A Landau-level droplet of four spin-polarized fermions at L = 21 with dipolar repulsion: bounds from smaller clusters

Four spin-polarized fermions in the plane are restricted to one Landau level, with orbitals of angular momentum 0, 1, 2, … and total angular momentum L = 21, which leaves 54 states. A pair of relative angular momentum m (odd) has the energy V_m = 2(2m − 3)!!/(2m)!!, which is 1/r³ in the lowest level, scaled. Bound the least interaction energy E.

Bounds are rounded outwards (lower ones down, upper ones up), the certificate's constant down, and the first term of each S(x) up. Gaps come from the printed numbers.

The energy is Σ V_m n_m, where n_m ≥ 0 is the mean number of pairs with that m, so conditions on the n_m bound it from below. The m of the 6 pairs sum to 4/2 times the part of L that isn't in the centre of mass, so Σ m n_m ≤ 4·21/2 = 42, a mean m ≤ 7. The optimum, on the convex hull of V_m, is n₇ = 6, with V₇ = 33/1024, so E ≥ 6·(33/1024) → 0.19.

The guiding-centre structure factor at wave number √x is a mean square. Averaged over directions, that says S(x) = 2 exp(x/2) + Σ n_m L_m(x) ≥ 0, with Laguerre's L_m. With the first term rounded up, that optimum has S(0.5) ≈ 2.57 + 6·(−0.518) ≈ −0.5. Imposing it at 19 points up to x = 5 gives 0.23, at n₅ ≈ 2.75, n₇ ≈ 2.34 and n₁₃ ≈ 0.916 (rounded afterwards). The rounded certificate is V_m ≥ 0.1321 − 0.0083 m + 0.081 L_m(0.5) for m = 1, 3, …, 21, so E ≥ 6·0.1321 − 0.0083·42 − 0.081·2.57 ≥ 0.23.

Clusters give another bound. Let e_k(M) be the least energy of k particles with angular momentum M. Any k of the four have the same energy per pair as the whole, and a mean internal M ≤ 21(k − 1)/3, so the lower convex hull of e_k over all M ≤ 21 bounds that energy. Only M near the mean are listed, but the hull also takes in the others, bounded by diagonalization or by the hull for k − 1.
k = 3, mean M ≤ 14: for M = 9 to 19, e₃ ≥ 0.252, 0.252, 0.2473, 0.1508, 0.1508, 0.1508, 0.1009, 0.1009, 0.1009, 0.0739, 0.0739. The hull rests on M = 12 and 15, so E ≥ (6/3)·[(1/3)·0.1508 + (2/3)·0.1009] ≥ 0.23.

From above, the best single configuration, in the orbitals 0, 6, 7, 8, has n₁, n₃, …, n₁₅ ≈ 0.52, 1.85, 1.25, 0.42, 0.39, 0.47, 0.71, 0.39 and, from all its unrounded n_m, E ≤ 0.87. Diagonalization gives 0.0005, 2.16, 0.59, 0.86, 0.86, 0.77, 0.53, 0.20 and E ≤ 0.38.
bound | largest matrix | E ≥ | gap/0.38 | time
pairs | 1 | 0.19 | 50% | –
pairs and S(x) | 1 | 0.23 | 39% | 3 ms
k = 3 | 30 | 0.23 | 39% | 10 ms

For L = 18 to 23, the best of these methods, rerun at each L, put E in [0.30, 0.41], [0.27, 0.41], [0.25, 0.40], [0.23, 0.38], [0.22, 0.29], [0.20, 0.29].